Order of two Bloch levels at M in a hexagonal lattice with space group P6₃

A particle in the infinite continuum has H = −∇² + V, with

V = −0.2 C₁ + 0.2 C₂ − 0.1 C₃
C₁ = [sin x − sin y − sin(x − y)] sin z
C₂ = [sin x − sin y − sin(x − y)] cos z
C₃ = [sin(2x − y) − sin(x − 2y) − sin(x + y)] cos z

The coordinates are the phases bᵢ·r of the cell's reciprocal basis, so ∇² = ∂x² + ∂x∂y + ∂y² + 0.5∂z², with energies in units of ħ²b₁²/2m. Reciprocal vectors G = (h, j, l) have integer entries, and |G|² = h² + hj + j² + 0.5l².

At Bloch vector k = (1/2, 0, 0), sector A is even under (x, y, z) → (−x, −y, z + π). Sector B is odd under (−x, −y, z + π). Bound their lowest levels, E_A and E_B, and Δ = E_B − E_A.

Bounds are rounded outwards (lower ones down, upper ones up), and each term in a sum's upper bound is rounded up. Percentages, and bounds on Δ for this V, come from the printed numbers.

Term by term V ≥ −(0.2×3 + 0.2×3 + 0.1×3) = −1.5, and subdividing the cell proves V ≥ v = −0.735.

Sector A has symmetrized waves of kinetic energy 0.25, 0.75, 0.75, …, of which 13 are needed.

function | kinetic energy t | mean square
f₁ = cos(x/2) | 0.25 | 1/2
f₂ = sin(x/2) sin z | 0.75 | 1/4
f₃ = sin(x/2) cos z | 0.75 | 1/4
f₄ = sin(3x/2 − y) sin z | 2.25 | 1/4
f₅ = sin(3x/2 − y) cos z | 2.25 | 1/4
f₆ = sin(x/2 + y) sin z | 2.25 | 1/4
f₇ = sin(x/2 + y) cos z | 2.25 | 1/4
f₈ = sin(3x/2) sin z | 2.75 | 1/4
f₉ = sin(3x/2) cos z | 2.75 | 1/4
f₁₀ = sin(3x/2 − 2y) cos z | 3.75 | 1/4
f₁₁ = sin(x/2 − 2y) cos z | 3.75 | 1/4
f₁₂ = sin(5x/2 − y) cos z | 5.25 | 1/4
f₁₃ = sin(3x/2 + y) cos z | 5.25 | 1/4

C₁f₁ = (1/2) f₂ − (1/2) f₄ − (1/2) f₆ + (1/2) f₈
C₂f₁ = (1/2) f₃ − (1/2) f₅ − (1/2) f₇ + (1/2) f₉
C₃f₁ = (1/2) f₅ − (1/2) f₇ − (1/2) f₁₀ − (1/2) f₁₁ + (1/2) f₁₂ − (1/2) f₁₃
Vf₁ = −0.1 f₂ + 0.1 f₃ + 0.1 f₄ − 0.15 f₅ + 0.1 f₆ − 0.05 f₇ − 0.1 f₈ + 0.1 f₉ + 0.05 f₁₀ + 0.05 f₁₁ − 0.05 f₁₂ + 0.05 f₁₃

So f₁ has energy θ = 0.25, and squared couplings (after normalization) w₂ = 0.1²/2 = 0.005, w₃ = 0.1²/2 = 0.005, w₄ = 0.1²/2 = 0.005, w₅ = 0.15²/2 = 0.01125, w₆ = 0.1²/2 = 0.005, w₇ = 0.05²/2 = 0.00125, w₈ = 0.1²/2 = 0.005, w₉ = 0.1²/2 = 0.005, w₁₀ = 0.05²/2 = 0.00125, w₁₁ = 0.05²/2 = 0.00125, w₁₂ = 0.05²/2 = 0.00125 and w₁₃ = 0.05²/2 = 0.00125. W = V − v is nonnegative with mean 0.735 in f₁, so Cauchy–Schwarz gives W ≥ |Wf₁⟩⟨Wf₁|/⟨f₁, Wf₁⟩ (Aronszajn). This rank-one term lifts the lowest level of −∇² + v from −0.485 to at least E, for any E between that and the next level, 0.015, at which Σ w/(t + v − E) ≤ 0.735²/(E + 0.485) − 0.735. At E = −0.02 the left side is 0.01/0.035 + 0.0225/1.535 + 0.01/2.035 + 0.0025/3.035 + 0.0025/4.535 ≤ 0.286 + 0.015 + 0.005 + 0.001 + 0.001 = 0.308 and the right is at least 0.426, so E_A ≥ −0.02. V averages 0 in f₂, so f₁ + u f₂ has energy (0.25 − 0.1 u + 0.375 u²)/(1 + 0.5 u²), and u = 0.2 gives E_A ≤ 0.25.

Sector B starts at t = 0.25, 0.75, 0.75, …, of which 15 are needed.

function | t | mean square
g₁ = sin(x/2) | 0.25 | 1/2
g₂ = cos(x/2) cos z | 0.75 | 1/4
g₃ = cos(x/2) sin z | 0.75 | 1/4
g₄ = cos(x/2 − y) cos z | 1.25 | 1/4
g₅ = cos(x/2 − y) sin z | 1.25 | 1/4
g₆ = cos(3x/2 − y) cos z | 2.25 | 1/4
g₇ = cos(3x/2 − y) sin z | 2.25 | 1/4
g₈ = cos(x/2 + y) cos z | 2.25 | 1/4
g₉ = cos(x/2 + y) sin z | 2.25 | 1/4
g₁₀ = cos(3x/2) cos z | 2.75 | 1/4
g₁₁ = cos(3x/2) sin z | 2.75 | 1/4
g₁₂ = cos(3x/2 − 2y) cos z | 3.75 | 1/4
g₁₃ = cos(x/2 − 2y) cos z | 3.75 | 1/4
g₁₄ = cos(5x/2 − y) cos z | 5.25 | 1/4
g₁₅ = cos(3x/2 + y) cos z | 5.25 | 1/4

C₁g₁ = (1/2) g₃ − g₅ + (1/2) g₇ + (1/2) g₉ − (1/2) g₁₁
C₂g₁ = (1/2) g₂ − g₄ + (1/2) g₆ + (1/2) g₈ − (1/2) g₁₀
C₃g₁ = (1/2) g₆ − (1/2) g₈ + (1/2) g₁₂ − (1/2) g₁₃ − (1/2) g₁₄ + (1/2) g₁₅
Vg₁ = 0.1 g₂ − 0.1 g₃ − 0.2 g₄ + 0.2 g₅ + 0.05 g₆ − 0.1 g₇ + 0.15 g₈ − 0.1 g₉ − 0.1 g₁₀ + 0.1 g₁₁ − 0.05 g₁₂ + 0.05 g₁₃ + 0.05 g₁₄ − 0.05 g₁₅

Here θ = 0.25, and w₂ = 0.1²/2 = 0.005, w₃ = 0.1²/2 = 0.005, w₄ = 0.2²/2 = 0.02, w₅ = 0.2²/2 = 0.02, w₆ = 0.05²/2 = 0.00125, w₇ = 0.1²/2 = 0.005, w₈ = 0.15²/2 = 0.01125, w₉ = 0.1²/2 = 0.005, w₁₀ = 0.1²/2 = 0.005, w₁₁ = 0.1²/2 = 0.005, w₁₂ = 0.05²/2 = 0.00125, w₁₃ = 0.05²/2 = 0.00125, w₁₄ = 0.05²/2 = 0.00125 and w₁₅ = 0.05²/2 = 0.00125. Now W has mean 0.735, and E = −0.02 lies between −0.485 and 0.015. The sum is 0.01/0.035 + 0.04/0.535 + 0.0225/1.535 + 0.01/2.035 + 0.0025/3.035 + 0.0025/4.535 ≤ 0.286 + 0.075 + 0.015 + 0.005 + 0.001 + 0.001 = 0.383, against 0.735²/0.465 − 0.735 ≥ 0.426, so E_B ≥ −0.02. V averages 0 in g₄, so g₁ + u g₄ has energy (0.25 − 0.2 u + 0.625 u²)/(1 + 0.5 u²), and u = 0.2 gives E_B ≤ 0.24.

So far −0.27 ≤ Δ ≤ 0.26, which leaves the order open. Now let P project on a sector's n functions of least kinetic energy, listed above or not. Ritz's upper bound ignores the rest. Schur's lower bound keeps the couplings to them, but lowers V to −0.735 among them. Aronszajn's lowers W = V + 0.735 ≥ 0 to WP(PWP)⁻¹PW, and also bounds the second level, which Temple's inequality needs.

sector | n | Ritz (upper) | Schur | Aronszajn | Temple | (upper − best lower)/splitting | time
A | 1 | 0.25 | −0.03 | −0.02 | no bound | 818% | 4 ms
A | 4 | 0.228 | 0.198 | 0.200 | 0.069 | 85% | 6 ms
A | 15 | 0.2139 | 0.2060 | 0.2062 | 0.1605 | 23% | 7 ms
A | 35 | 0.20860 | 0.20795 | 0.20796 | 0.19989 | 1.9% | 14 ms
A | 77 | 0.2080519 | 0.2080464 | 0.2080464 | 0.2079068 | 0.017% | 28 ms
A | 170 | 0.20804690 | 0.20804683 | 0.20804683 | 0.20804450 | 0.00021% | 0.1 s
B | 1 | 0.25 | −0.04 | −0.02 | no bound | 818% | 4 ms
B | 4 | 0.24 | 0.11 | 0.12 | −0.05 | 364% | 3 ms
B | 15 | 0.1813 | 0.1730 | 0.1733 | 0.1469 | 24% | 5 ms
B | 35 | 0.17570 | 0.17493 | 0.17494 | 0.16952 | 2.3% | 8 ms
B | 77 | 0.175047 | 0.175035 | 0.175035 | 0.174886 | 0.036% | 18 ms
B | 170 | 0.17503670 | 0.17503663 | 0.17503663 | 0.17503517 | 0.00021% | 78 ms

Hence −0.03301027 ≤ Δ ≤ −0.03301013, and B is lower. Among all the levels at this k (uncertified), E_A is band 2 and E_B is band 1.

First-order perturbation theory gives Δ = 0, missing the splitting. Second order gives 0.25 − 0.01/0.5 − 0.0225/2 − 0.01/2.5 − 0.0025/3.5 − 0.0025/5 ≈ 0.21354 for A, which is provably too high, by about 17% of |Δ|. For B it gives 0.25 − 0.01/0.5 − 0.04/1 − 0.0225/2 − 0.01/2.5 − 0.0025/3.5 − 0.0025/5 ≈ 0.17354, which is provably too low, by about 4.5% of |Δ|.

With λV in place of V, the two unrounded second-order sums predict Δ ≈ −0.04 λ².

λ | predicted | certified Δ
−1 | −0.0400 | [−0.0331, −0.0330]
0.25 | −0.00250 | [−0.00248, −0.00247]
0.5 | −0.0100 | [−0.00958, −0.00957]
1 | −0.0400 | [−0.0331, −0.0330]
2 | −0.160 | [−0.0613, −0.0612]
4 | −0.640 | [−0.0271, −0.0270]